Building the Kantorovich potential of three dipoles on 8 sites of a triangular lattice

A finite lattice model has three dipoles, at most one per site. Along two unit vectors at 60°, the sites are A (2,0), B (3,0), C (4,0), D (2,1), E (3,1), F (0,2), G (1,2), H (2,2):

    A B C
     D E
  F G H

The dipolar pair energy 400/r³ is rounded to w = 400, 77, 50, 22, 10 at squared distances r² = 1, 3, 4, 7, 12. The mean occupations are ρ = A 0.6, B 0.4, C 0.2, D 0.5, E 0.2, F 0.4, G 0.5, H 0.2. A plan is a mixture of configurations (lists of occupied sites) with these means, and V is the least mean repulsion of any plan. No quantum state with these occupations has less.

The pair energies are
    B   C   D   E  F   G   H
A 400  50 400  77 50  77  50
B     400 400 400 22  50  77
C          77 400 10  22  50
D             400 77 400 400
E                 22  77 400
F                    400  50
G                        400

Given any potential u on the sites, call a configuration's repulsion minus its sum of u its net energy. If c is the lowest of the 56 net energies, averaging gives V ≥ c + Σ u_i ρ_i. Start from u = 0. The lowest configurations are ACF, CFH, so V ≥ c = 50 + 50 + 10 = 110.

If every lowest configuration has at most k dipoles in a set S, but ρ(S) > k, raising u on S by δ gains δ(ρ(S) − k), until a fuller configuration ties. Each step scans many sets for an S with a large gain. It lists the configurations that are lowest, then one that ties with them soonest and its present net energy. A site written twice counts double, and is raised by 2δ.
1. S = ABD has ρ = 1.5 but gets at most 1 from ACF, CFH. ABF has 2 there, at 472, so δ = 362. Now u = (362, 362, 0, 362, 0, 0, 0, 0), c = −252, V ≥ 291.
2. S = ADEGH has ρ = 2 but gets 1 from ABF, ACF. ACG has 2 there, at 149 − 362 = −213, so δ = 39. Now u = (401, 362, 0, 401, 39, 0, 39, 39), c = −291, V ≥ 330.
3. S = DGH has ρ = 1.2 but gets at most 1 from ABF, ACF, ACG, AEF. ADH has 2 there, at 850 − 401 − 401 − 39 = 9, so δ = 300. Now u = (401, 362, 0, 701, 39, 0, 339, 339), c = −591, V ≥ 390.
4. S = BCDEFGH has ρ = 2.4 but gets 2 from ACG, ADH. BDF has 3 there, at 499 − 362 − 701 = −564, so δ = 27. Now u = (401, 389, 27, 728, 66, 27, 366, 366), c = −645, V ≥ 400.8.
5. S = E has ρ = 0.2 but gets none from ACG, ADH, BDF. AEG has 1 there, at 231 − 401 − 66 − 366 = −602, so δ = 43. Now u = (401, 389, 27, 728, 109, 27, 366, 366), c = −645, V ≥ 409.4.
6. S = BGH has ρ = 1.1 but gets 1 from ACG, ADH, AEG, BDF. BDG has 2 there, at 850 − 389 − 728 − 366 = −633, so δ = 12. Now u = (401, 401, 27, 728, 109, 27, 378, 378), c = −657, V ≥ 410.6.
7. S = ADFFGGH has ρ = 3.1 but gets 3 from ACG, ADH, AEG, BDF, BDG, BFH. AFH has 4 there, at 150 − 401 − 27 − 378 = −656, so δ = 1. Now u = (402, 401, 27, 729, 109, 29, 380, 379), c = −660, V ≥ 410.7.

The lowest configurations can now be mixed into ρ, and such a plan attains the bound:
probability | configuration | repulsion | sum of u
0.3 | BDF | 400 + 22 + 77 = 499 | 1159
0.2 | ACG | 50 + 77 + 22 = 149 | 809
0.2 | AEG | 77 + 77 + 77 = 231 | 891
0.1 | ADH | 400 + 50 + 400 = 850 | 1510
0.1 | AFH | 50 + 50 + 50 = 150 | 810
0.1 | BDG | 400 + 50 + 400 = 850 | 1510
Hence V = 0.3·499 + 0.2·149 + 0.2·231 + 0.1·850 + 0.1·150 + 0.1·850 = 410.7, which is 398.88 below the mean field, Σ_{i<j} w_ij ρ_i ρ_j = 809.58. Relative to that 398.88, the gap was 75% initially, 20% after step 2, 2.5% after step 4 and 0.025% after step 6.